Gap of an Ising-like XXZ ferromagnet on the cubic lattice with a site on every edge

Spins ½ sit on the cubic lattice with a site on every edge (each corner site has 6 neighbours; each edge site has 2 neighbours). H sums a term h over the bonds: P + 3Q, where P projects on |↑↑⟩ − |↓↓⟩ and Q on the singlet. Bound the least nonzero level Δ in the limit of large tori.

All bounds are rounded outwards (lower ones down, upper ones up). The percentage width comes from the printed bounds.

In Pauli matrices, h = 1 − XX′ − (1/2)YY′ − (1/2)ZZ′. The two uniform products of |↑⟩ ± |↓⟩ have zero energy, and overlap by 0 per site.

Upper bounds. Call one ground state's spin 0 and the orthogonal spin 1. Then h gives 01 the energy 2, with amplitude −1 for 01 ↔ 10. Waves of a few flips become orthogonal to both ground states on large tori. One flip spread evenly over all sites costs 3 × 1 = 3. The normalized uniform waves of one flip on corner sites and one flip on edge sites have the matrix [[12,−2√3], [−2√3,4]], whose lowest level gives Δ ≤ 2.71. The best one-flip Bloch wave found gives Δ ≤ 2.71.

Lower bounds come from H² ≥ γH. In H², products of disjoint bonds are ≥ 0, and adjacent ones obey {h,h′} ≥ −c(h + h′), with c set by the worse parity sector of three spins:
on ↑↑↑, ↓↓↑, ↓↑↓, ↑↓↓: h + h′ = [[2,−1,0,−1], [−1,4,−3,0], [0,−3,6,−3], [−1,0,−3,4]]/2, {h,h′} = [[1,−2,3,−2], [−2,3,−6,5], [3,−6,9,−6], [−2,5,−6,3]]/2, c = 1/2
Also h ≤ h² ≤ 3h. So each bond is left with γ = 1 − 6 × 1/2 ≈ −2.0, which proves nothing.

Knabe's argument squares the star of bonds at each site, which counts each adjacent pair once and each h² twice. The star of 6 at corner sites has gap ≥ 1.432 and the star of 2 at edge sites has gap 3 − √3 ≥ 1.267. Then each bond is left with γ = 1.432 + 1.267 − 3 ≈ −0.30, which proves nothing.
The octagons of bonds have gap ≥ 1.999. Square each instead, with weight 1/4 so that no product is overcounted, correct the count of h², and pay c for the adjacent pairs left over. Then each bond is left with γ = 1 × 1.999 − 4 × 1/2 ≈ −0.0010, which proves nothing.

A semidefinite program instead splits H² − γH, sharing out its nearby products and each P and Q among clusters so that every cluster's operator is ≥ 0:
clusters added | shapes so far | unknown weights | Δ ≥ | seconds
three connected sites | 2 | 4 | fails (≈ −0.50) | 0.01
a site with its neighbours and all their mutual bonds | 3 | 7 | 1.41 | 0.08
loops of 8 sites | 4 | 15 | 2.24 | 0.6
all connected sets of 4 | 6 | 27 | 2.24 | 0.7
all connected sets of 5 | 12 | 72 | 2.57 | 1
Without the products of disjoint bonds, the last row would give 1.42.

So 2.57 ≤ Δ ≤ 2.71, a width of 5.2% of the upper bound.